N-representability conditions beyond T1 and T2: 7 electrons in 6 orbitals of the radical [CH]=C=NF with its C2–N bond stretched to 1.95 Å

The radical C₂HFN (SMILES [CH]=C=NF, with its heavy atoms numbered from the left), with its C2–N bond stretched from 1.27 to 1.95 Å. Bond lengths in Å: C1–C2 1.23. We keep 7 electrons in 6 localized ROHF/6-31G orbitals of the doublet, and freeze the other 22. Filled in the mean field: 1 = s(N), 2 = σ(C2–N), 3 = π(C1–C2). Half filled: 4 = p(N). Empty: 5 = σ*(C2–N), 6 = π*(C1–C2).

H = Σ h_pq E_pq + ½ Σ (pq|rs)(E_pq E_rs − δ_qr E_ps), where E_pq = a_p†a_q + b_p†b_q, and a and b annihilate up and down electrons. Our bounds are for this finite model, defined by these rounded integrals, with h_pq = h_qp, (pq|rs) = (qp|rs) = (rs|pq) and all others zero. Repulsion integrals under 5 were replaced by their mean field. All energies are in millihartree.
h11 = −3547, h22 = −3149, h33 = −2149, h44 = −3121, h55 = −2907, h66 = −1854, h12 = −222, h15 = 106, h25 = 282, h34 = −117, h36 = 317, h46 = −84
(11|11) = 769, (11|22) = 455, (11|33) = 203, (11|44) = 670, (11|55) = 515, (11|66) = 209, (22|22) = 558, (22|33) = 329, (22|44) = 459, (22|55) = 552, (22|66) = 351, (33|33) = 470, (33|44) = 209, (33|55) = 322, (33|66) = 480, (44|44) = 704, (44|55) = 512, (44|66) = 216, (55|55) = 583, (55|66) = 344, (66|66) = 513
(12|12) = 43, (14|14) = 123, (15|15) = 62, (23|23) = 18, (24|24) = 21, (25|25) = 184, (26|26) = 26, (34|34) = 7, (35|35) = 13, (36|36) = 141, (45|45) = 25, (46|46) = 5, (56|56) = 22
(11|12) = −16, (11|15) = 33, (11|25) = −176, (11|34) = 39, (11|36) = −42, (11|46) = 39, (22|12) = 41, (22|15) = −50, (22|34) = 18, (22|36) = −101, (22|46) = 16, (33|12) = 8, (33|15) = −25, (33|25) = 97, (33|34) = −24, (33|36) = −5, (33|46) = −13, (44|12) = 17, (44|15) = −8, (44|25) = −169, (44|34) = 42, (44|36) = −42, (44|46) = 40, (55|12) = 30, (55|15) = −39, (55|25) = −35, (55|34) = 20, (55|36) = −98, (55|46) = 22, (66|12) = 9, (66|15) = −27, (66|25) = 109, (66|34) = −24, (66|46) = −14
(12|15) = −50, (12|25) = −10, (12|36) = −5, (13|14) = 9, (14|16) = 10, (14|23) = 8, (14|24) = 20, (14|26) = −6, (14|45) = −19, (14|56) = −5, (15|25) = −5, (15|36) = 10, (23|24) = 6, (23|26) = −20, (23|35) = 14, (23|56) = −18, (24|45) = −22, (24|56) = −5, (25|34) = −19, (25|36) = −44, (25|46) = −15, (26|35) = −17, (26|56) = 23, (34|36) = −11, (34|46) = 5, (35|56) = −16, (36|46) = −14

We want a narrow window on the energy E of the lowest doublet. What should we reach for if even the three-index conditions T1 and T2 aren't enough? The variational 2-RDM (two-electron reduced density matrix) lower bound, or bootstrap, is a semidefinite program. Its unknowns are the one- and two-body moments (expectation values), and it minimizes ⟨H⟩ under conditions that the true state meets. The moments that it finds, the minimizer, need not be those of any state. They can be taken real, and averaged over spin rotations and the changes of orbitals' signs that leave H unchanged. For an open shell, averaging over rotations makes the program smaller but the bound weaker. We start with the sum rules ⟨N⟩ = 7, ⟨E_pq N⟩ = 7⟨E_pq⟩ and ⟨S²⟩ = ¾, and with ⟨O†O⟩ ≥ 0 for every O that removes two electrons (the P condition), adds two (Q) or moves one (G). Once we have added the three-index conditions, we set a target for the gap. At each step we try several further conditions, and keep the cheapest that meets the target, or else the cheapest that gains at least half as much as the best.

For orbital 1, say, α1 = a1†a1, β1 = b1†b1, α1′ = 1 − α1, n1 = E11, m1 = 2 − n1, S1 is its spin, and s1 projects on single occupation. A configuration lists the number of electrons in each orbital. The upper bound comes from a trial state, here the lowest doublet eigenvector, at −12746.440. Its main configurations, with their weights rounded down, are 222100 88.7%, 202120 4.7%, 220102 2.9%, 212110 1.1%, 211111 0.78%, 112120 0.34%. Numbers are computed in floating point unless they are called proved. Proved bounds are rounded outwards. Unproved energies and gains can be off by 1 in their last digit, as we round them so that they add up. Working uses the printed numbers, an expectation value given without working uses the unrounded moments, and a 0 may be a small number rounded.

P, Q and G give −12759.366, which leaves a gap of 12.926. We show a few of the moments, rounded, in units of 10⁻³. We mostly pick ones that differ a lot from the trial state's, or that a test below depends on.
moment | meaning | trial state | minimizer
m3 | holes in π(C1–C2) | 81 | 106
m1n5 | holes in s(N) times electrons in σ*(C2–N) | 15 | 21
m2n5 | holes in σ(C2–N) times electrons in σ*(C2–N) | 228 | 264
S4·S5 | spin correlation of p(N) and σ*(C2–N) | −4 | 5
E52 | an electron from σ(C2–N) to σ*(C2–N) | −16 | −1
E42E54 | electrons from σ(C2–N) to p(N) and from p(N) to σ*(C2–N) | 164 | 229
E52E43 | electrons from σ(C2–N) to σ*(C2–N) and from π(C1–C2) to p(N) | 48 | 146
Against the trial state, the minimizer changes the terms of H that move no electrons by +17.88. Among the others, it saves most on moving an electron from σ(C2–N) to σ*(C2–N) (−9.26), then two electrons from σ(C2–N) and π(C1–C2) to p(N) and σ*(C2–N) (−3.74), then two electrons from σ(C2–N) and π(C1–C2) to σ*(C2–N) and π*(C1–C2) (−3.42).

Erdahl's T1 condition is ⟨O†O + OO†⟩ ≥ 0 for any sum O of products of three annihilators. The three-body terms cancel. T2 is like T1, but for products of a creator followed by two annihilators. The negative eigenvalues of the whole T1 matrix, over spin orbitals, add up to −300 in those units, with most weight on products of the orbitals 236 (19%), 245 (17%), 256 (11%) and 356 (7%). Those of T2 add up to −1387, led by 2†25 (6%), 2†24 (5%), 5†36 (5%) and 5†45 (5%).

To find the numbered tests, we scan thousands of simple inequalities at the minimizer, and pick a few that it breaks, favouring short ones with a large estimated gain.

(1) X = α5 + β5 − α1′ − α2′ takes integer values, so X(X − 1) ≥ 0.
⟨½X(X − 1)⟩ = ⟨α1′ + α2′ + α1′α2′ − α1′α5 − α1′β5 − α2′α5 − α2′β5 + α5β5⟩ = 6 + 68 + 1 − 6 − 5 − 68 − 64 + 65 = −3, which is impossible. The trial state gives 0.5.

(2) This tests the amplitude for moving an electron from σ(C2–N) to σ*(C2–N) with the T1 operators u = a2b4a5, v = a2b2a4 and w = a4a5b5, writing (u,v) for ⟨u†v + vu†⟩.
(u,u) = ⟨α2β4α5 + α2′β4′α5′⟩ = ⟨α2′ − α2′β4 − α2′α5 + β4α5⟩ = 68 − 33 − 68 + 37 = 4
(v,v) = ⟨α2β2α4 + α2′β2′α4′⟩ = ⟨α4 + α2′β2′ − α2′α4 − β2′α4⟩ = 506 + 62 − 35 − 33 = 500
(w,w) = ⟨α4α5β5 + α4′α5′β5′⟩ = ⟨1 − α4 − α5 − β5 + α4α5 + α4β5 + α5β5⟩ = 1000 − 506 − 77 − 77 + 40 + 37 + 65 = 482
(u,v) = ⟨a5†b4†b2a4⟩ = 78
(u,w) = ⟨−a4†b5†b4a2⟩ = −78
(v,w) = ⟨a5†b5†b2a2⟩ = −221
For O = 9u − v + w, (O,O) = 81(4) + 500 + 482 − 18(78) + 18(−78) − 2(−221) = −1060, which is impossible. The trial state gives 452.

T2′ extends T2 by letting each of its two squares add its own single annihilators, on any of the same orbitals, to O.
Adding all of T1, which costs 2695, leaves 3.672. Adding all of T2′ as well, which costs 30201, leaves 0.587.

Step 1. Together they give −12747.027, which leaves a gap of 0.587. We set a target of 0.04. The unit is now 10⁻⁴.
moment | meaning | trial state | minimizer
S2·S4 | spin correlation of σ(C2–N) and p(N) | −70 | −78
S4·S5 | spin correlation of p(N) and σ*(C2–N) | −36 | −24
S4·S6 | spin correlation of p(N) and π*(C1–C2) | −17 | −34
E52 | an electron from σ(C2–N) to σ*(C2–N) | −164 | −160
E52E63 | electrons from σ(C2–N) to σ*(C2–N) and from π(C1–C2) to π*(C1–C2) | 791 | 851
Against the trial state, the minimizer changes the terms of H that move no electrons by +1.18. Among the others, it saves most on moving two electrons from σ(C2–N) and π(C1–C2) to σ*(C2–N) and π*(C1–C2) (−0.43), then an electron from σ(C2–N) to σ*(C2–N) (−0.36), then two electrons from σ(C2–N) and p(N) to σ*(C2–N) and π*(C1–C2) (−0.19).

We can ask that a few orbitals have a positive reduced density matrix, with only the electron numbers and spins that the other orbitals can complete. Its higher moments are new unknowns, shared with any other condition on those orbitals. Three-positivity is ⟨O†O⟩ ≥ 0 for every O with terms of degree one and three, with the three-body moments as new unknowns.
A condition's cost is its number of Lagrange multipliers: one for an equation or inequality, and r(r + 1)/2 for each spin block with r rows, which makes 2034 for P, Q and G. Its least eigenvalue is that of its matrix at the current minimizer, in the moments' units, with a row for each distinct product of operators. Its gain is the rise in the bound when we add it and solve again. A density matrix has a row for each allowed state. Higher moments are chosen to make the least eigenvalue as large as possible, even where kept conditions share them.
To search for good orbitals for a type and size of condition, we find its least eigenvalue on up to 20 sets, and try those where it is lowest.
condition | cost | least eigenvalue | gain
density matrix of {3,4,6} | 104 | −0.10 | 0.005
density matrix of {1,2,4,5} | 846 | −0.03 | 0.028
density matrix of {2,3,4,6} | 846 | −0.04 | 0.038
density matrix of {3,4,5,6} | 846 | −0.06 | 0.053
density matrices of all triples | 2080 | −0.11 | 0.022
three-positivity on {1,2,4,5} | 5732 | −0.61 | 0.023
three-positivity on {1,2,3,5,6} | 21330 | −2.2 | 0.055
three-positivity on {2,3,4,5,6} | 21330 | −1.8 | 0.146
We keep three-positivity on {2,3,4,5,6}, and the gap falls to 0.441.

Step 2.
moment | meaning | trial state | minimizer
S3·S4 | spin correlation of π(C1–C2) and p(N) | −13 | −19
S4·S5 | spin correlation of p(N) and σ*(C2–N) | −36 | −27
S4·S6 | spin correlation of p(N) and π*(C1–C2) | −17 | −25
E52 | an electron from σ(C2–N) to σ*(C2–N) | −164 | −160
E52E63 | electrons from σ(C2–N) to σ*(C2–N) and from π(C1–C2) to π*(C1–C2) | 791 | 835

The Brillouin conditions are ⟨[H, E_pq]⟩ = 0, which holds in any eigenstate.
condition | cost | least eigenvalue | gain
Brillouin conditions | 15 | – | 0.001
density matrix of {1,2,5} | 104 | 0.01 | 0.000
density matrix of {1,2,3,4} | 846 | 0 | 0.004
density matrix of {1,2,4,5} | 846 | −0.03 | 0.046
density matrix of {1,2,5,6} | 846 | 0 | 0.006
three-positivity on {1,2,4,5} | 5732 | −0.47 | 0.029
three-positivity on {1,2,3,4,5} | 21330 | −0.52 | 0.076
three-positivity on {1,2,3,5,6} | 21330 | −1.0 | 0.106
The last addition has raised the gain of the density matrix of {1,2,4,5} from 0.028 to 0.046. We keep three-positivity on {1,2,3,5,6}, and the gap falls to 0.335.

Step 3.
moment | meaning | trial state | minimizer
s4 | p(N) singly occupied | 9949 | 9941
S4·S5 | spin correlation of p(N) and σ*(C2–N) | −36 | −29
S4·S6 | spin correlation of p(N) and π*(C1–C2) | −17 | −23
E21 | an electron from s(N) to σ(C2–N) | 241 | 248
E52 | an electron from σ(C2–N) to σ*(C2–N) | −164 | −161

condition | cost | least eigenvalue | gain
density matrix of {1,2,5} | 104 | 0.01 | 0.000
density matrix of {1,2,3,4} | 846 | 0 | 0.002
density matrix of {1,2,4,5} | 846 | −0.02 | 0.028
density matrix of {1,2,5,6} | 846 | 0 | 0.005
three-positivity on {1,2,4,5} | 5732 | −0.35 | 0.013
three-positivity on {1,2,3,4,5} | 21330 | −0.39 | 0.053
three-positivity on {1,2,4,5,6} | 21330 | −0.39 | 0.044
We keep the density matrix of {1,2,4,5}, and the gap falls to 0.307.

Step 4.
moment | meaning | trial state | minimizer
s4 | p(N) singly occupied | 9949 | 9943
S4·S5 | spin correlation of p(N) and σ*(C2–N) | −36 | −31
S4·S6 | spin correlation of p(N) and π*(C1–C2) | −17 | −22
E21 | an electron from s(N) to σ(C2–N) | 241 | 247
E52 | an electron from σ(C2–N) to σ*(C2–N) | −164 | −161
Against the trial state, the minimizer changes the terms of H that move no electrons by +0.94. Among the others, it saves most on moving an electron from σ(C2–N) to σ*(C2–N) (−0.25), then an electron from s(N) to σ(C2–N) (−0.16), then two electrons from σ(C2–N) and π(C1–C2) to p(N) and σ*(C2–N) (−0.10).

condition | cost | least eigenvalue | gain
density matrix of {1,2,3} | 104 | 0.03 | 0.000
density matrix of {1,2,3,5} | 846 | 0 | 0.003
density matrix of {1,2,5,6} | 846 | 0 | 0.003
density matrix of {1,4,5,6} | 846 | 0 | 0.004
three-positivity on {1,4,5,6} | 5732 | 0.05 | 0.000
three-positivity on {1,2,3,4,5} | 21330 | −0.06 | 0.038
three-positivity on {1,2,4,5,6} | 21330 | −0.06 | 0.024
We keep three-positivity on {1,2,3,4,5}, and the gap falls to 0.269.

We stop here, at our limit of four steps.

These four additions cost 64836, and fall short of the target. Leaving out each addition in turn would lose 0.227, 0.083, 0.013 and 0.038. With our additions but without T2′, the gap would be 0.567. For the member of the multiplet with Sz = S, which S₊ annihilates, instead of the average over rotations, P, Q, G, T1 and T2′ alone would leave 0.154.

For the conditions that we kept, the Lagrange multipliers write H as a constant plus terms with nonnegative expectation values (a sum-of-squares certificate, too long to print). Rounding them and the trial state, checking in exact arithmetic and rounding the result outwards proves −12746.709 ≤ E ≤ −12746.439.
Evaluating the certificate in the trial state shows where the remaining gap is, rounded so as to add up: 0.002 in Q, 0.095 in all of T2′, 0.103 in three-positivity on {2,3,4,5,6}, 0.037 in three-positivity on {1,2,3,5,6}, 0.006 in the density matrix of {1,2,4,5} and 0.026 in three-positivity on {1,2,3,4,5}. The other conditions have under 0.001 each.